A bulk exciton with Rashba coupling in both bands

In effective atomic units, H = ½p² + 0.75(σ_xp_y − σ_yp_x) + 0.4(τ_xp_y − τ_yp_x) − 1/r describes the relative motion at zero total momentum, with Pauli matrices σ and τ for the two carriers and no exchange. Enclose E, the lowest level with J_z = L_z + (σ_z + τ_z)/2 = 0, odd parity under x → −x combined with σ_xτ_x and even parity in z, in the 3D continuum.

Bounds are rounded outwards (lower ones down, upper ones up), and each ε up to which W ≥ 0 is proved is rounded down. Gaps and percentages come from the printed numbers.

The mirror parity makes the two helicities opposite, so the couplings subtract. Without the attraction, H₀ has in this sector the lowest band ½p² − √((0.35p_y)² + (0.35p_x)²). Its minimum is at |p| = 0.35, where the energy is E₀ = −0.35²/2 = −0.06125. Below, a label (m, spin) stands for its normalized projection on the mirror sector, so that m = 0 with ↑↓ has the spinor (|↑↓⟩ − |↓↑⟩)/√2.

Absorbing the coupling into a matrix gauge field costs at most (1.3225 + 1.3225)/2, so the diamagnetic inequality gives E ≥ −0.5 − 1.3225 = −1.8225. Giving 0.37p² to the attraction puts its lowest level in this sector, n = 1, at −0.5/0.74. Then the band of H₀ − 0.37p² starts at −0.35²/0.52 = −49/208. Together, E ≥ −0.9113. From above, the trial function e^(−λr) with nℓ, m, spin = 1s, 0, ↑↓ has ⟨H⟩ = 0.5λ² − λ, and λ = 1 gives E ≤ −0.5.

To prove E ≥ ε, show that H − ε has no negative eigenvalue. For a share t of the kinetic energy, write H − ε = [t(p² + λ²)/2 − 1/r] + W. The bracket is diagonal in the Sturmians, which are Coulomb functions with the common exponent λ and ⟨1/r⟩ = 1. Its entries are tλn − 1, with n = radial nodes + ℓ + 1, so only the first few are negative. If W ≥ 0, then W ≥ WP(PWP)⁻¹PW for any projector P (Aronszajn), and with P on a few Sturmians that leaves a finite matrix. For one function φ, with w = ⟨s, Wφ⟩ on each Sturmian s, the determinant changes sign, so that one negative eigenvalue is lifted, if ⟨φ, Wφ⟩ + Σw²/(tλn − 1) < 0. Sturmians left out of a table have w = 0.

Take t = 0.71, λ = 1.1 and ε = −0.645. Then the band of H₀ − 0.355p² starts at −0.35²/0.58 = −49/232. That is at least ε + tλ²/2 = −0.21545, so W ≥ 0. For the single Sturmian φ with nℓ, m, spin = 1s, 0, ↑↓,
  Wφ = [0.319/r + 0.04 + 0.75(σ_xp_y − σ_yp_x) + 0.4(τ_xp_y − τ_yp_x)]φ.
The table has each operator's element between s and φ at λ = 1. By scaling, w is their sum with the weights 0.04/1.1 ≈ 0.036364, 0.75 and 0.4, plus 0.319 for s = φ.
s (nℓ, m, spin) | overlap | σ_xp_y − σ_yp_x | τ_xp_y − τ_yp_x | w | tλn − 1 | w²/(tλn − 1)
1s, 0, ↑↓ | 1 | 0 | 0 | 0.3554 | −0.219 | −0.5768
2s, 0, ↑↓ | −√2/2 | 0 | 0 | −0.02571 | 0.562 | 0.0012
2p, 1, ↓↓ | 0 | −1 | 1 | −0.3500 | 0.562 | 0.2180
The last column and ⟨φ, Wφ⟩ = 0.3554 add up to −0.0022 < 0. That lifts the bracket's only negative entry, so E ≥ −0.645.

A mixture φ = Σ c·s does better, at t = 0.68, λ = 1.1 and ε = −0.614. Then the band of H₀ − 0.34p² starts at −0.35²/0.64 = −49/256. That covers ε + tλ²/2 = −0.2026. With ⟨X⟩ for ⟨s, Xφ⟩ at λ = 1.1,
  w = ⟨s, Wφ⟩ = 0.352·n·c + 0.009⟨1⟩ + 0.75⟨σ_xp_y − σ_yp_x⟩ + 0.4⟨τ_xp_y − τ_yp_x⟩.
s (nℓ, m, spin) | c | ⟨1⟩ | ⟨σ_xp_y − σ_yp_x⟩ | ⟨τ_xp_y − τ_yp_x⟩ | w | tλn − 1 | w²/(tλn − 1)
1s, 0, ↑↓ | 15 | 13.636 | −4.0000 | 4.0000 | 4.0027 | −0.252 | −63.578
2s, 0, ↑↓ | 0 | −9.6424 | 0 | 0 | −0.086782 | 0.496 | 0.0152
2p, 1, ↓↓ | 4 | 7.2727 | −15.000 | 15.000 | −2.3685 | 0.496 | 11.310
3s, 0, ↑↓ | 0 | 0 | 2.3094 | −2.3094 | 0.80829 | 1.244 | 0.52519
3p, 1, ↓↓ | 0 | −3.6364 | 0 | 0 | −0.032728 | 1.244 | 8.61e-4
3d, 0, ↑↓ | 0 | 0 | −3.2660 | 3.2660 | −1.1431 | 1.244 | 1.0504
Here Σ cw = 50.57 and the last column sums to −50.68. Their total is negative, so E ≥ −0.614.

Now P takes all Sturmians with n ≤ N. The upper bound is Rayleigh–Ritz's in the same shells, with its own λ, and both are checked in interval arithmetic.
N | functions | λ | t | lower | upper | gap/binding | seconds, given λ
1 | 1 | 1.1 | 0.71 | −0.644 | −0.50 | 0.26 | 0.007
2 | 3 | 1.1 | 0.688 | −0.6133 | −0.6069 | 0.012 | 0.009
3 | 6 | 1.1 | 0.687 | −0.611700 | −0.61132 | 6.9e-4 | 0.009
5 | 15 | 1.1 | 0.687 | −0.61162765 | −0.61162704 | 1.1e-6 | 0.01
7 | 28 | 1.1 | 0.68 | −0.61162754132 | −0.61162754054 | 1.4e-9 | 0.009
The binding energy obeys 0.55037754054 ≤ E₀ − E ≤ 0.55037754132, and relative gaps use its lower end. The earlier lower bounds fall short of the best upper one by 220% (diamagnetic inequality), 54% (shared kinetic energy), 6.1% (one-function projection) and 0.43% (mixture).

Perturbation theory from −1/2 adds −0.1225 (ℓ = 1) at second order. Its total, −0.6225, is below the best lower bound by 2.0% of the binding energy.

At N = 3 and λ = 1.1, a small t leaves more Sturmians with tλn < 1, and a large t makes W ≥ 0 fail sooner:
t | 1/(tλ) | W ≥ 0 is proved up to ε = | lower
0.07 | 13.0 | −0.1083 | none found
0.2 | 4.55 | −0.1976 | none found
0.4 | 2.27 | −0.3441 | −0.61251
0.687 | 1.32 | −0.6114 | −0.611700
0.84 | 1.08 | −0.8911 | −0.892

The best Ritz function's moments (uncertified), with the first trial's in brackets, are ⟨1/r⟩ ≈ 1.02 (1.00), ⟨r⟩ ≈ 1.47 (1.50), ⟨σ_xp_y − σ_yp_x⟩ ≈ −0.592 (0), ⟨τ_xp_y − τ_yp_x⟩ ≈ 0.592 (0) and ⟨σ·τ⟩ ≈ −2.38 (−3.00). The weights of ℓ = 0, 1 and 2 are 0.8416, 0.1542 and 0.0040, with the rest at higher ℓ.

Varying a factor on the coupling:
factor | E₀ | binding at least | at most
0.3 | −0.005513 | 0.50539 | 0.50540
0.7 | −0.03001 | 0.52699 | 0.52700
1 | −0.06125 | 0.55037 | 0.55038
1.4 | −0.1201 | 0.58640 | 0.58641

The sector's lowest level of H + g(σ_xp_y − σ_yp_x) is concave in g, and its slope is the mean ⟨σ_xp_y − σ_yp_x⟩. So the chords between lower bounds at ±g and E ≤ −0.61162754054 enclose that mean.
g | lower at g | lower at −g | mean ≥ | ≤
0.2 | −0.75388821000 | −0.52202853547 | −0.72 | −0.44
0.02 | −0.62372246909 | −0.60005057437 | −0.605 | −0.578
0.002 | −0.61281396816 | −0.61044629316 | −0.5933 | −0.5906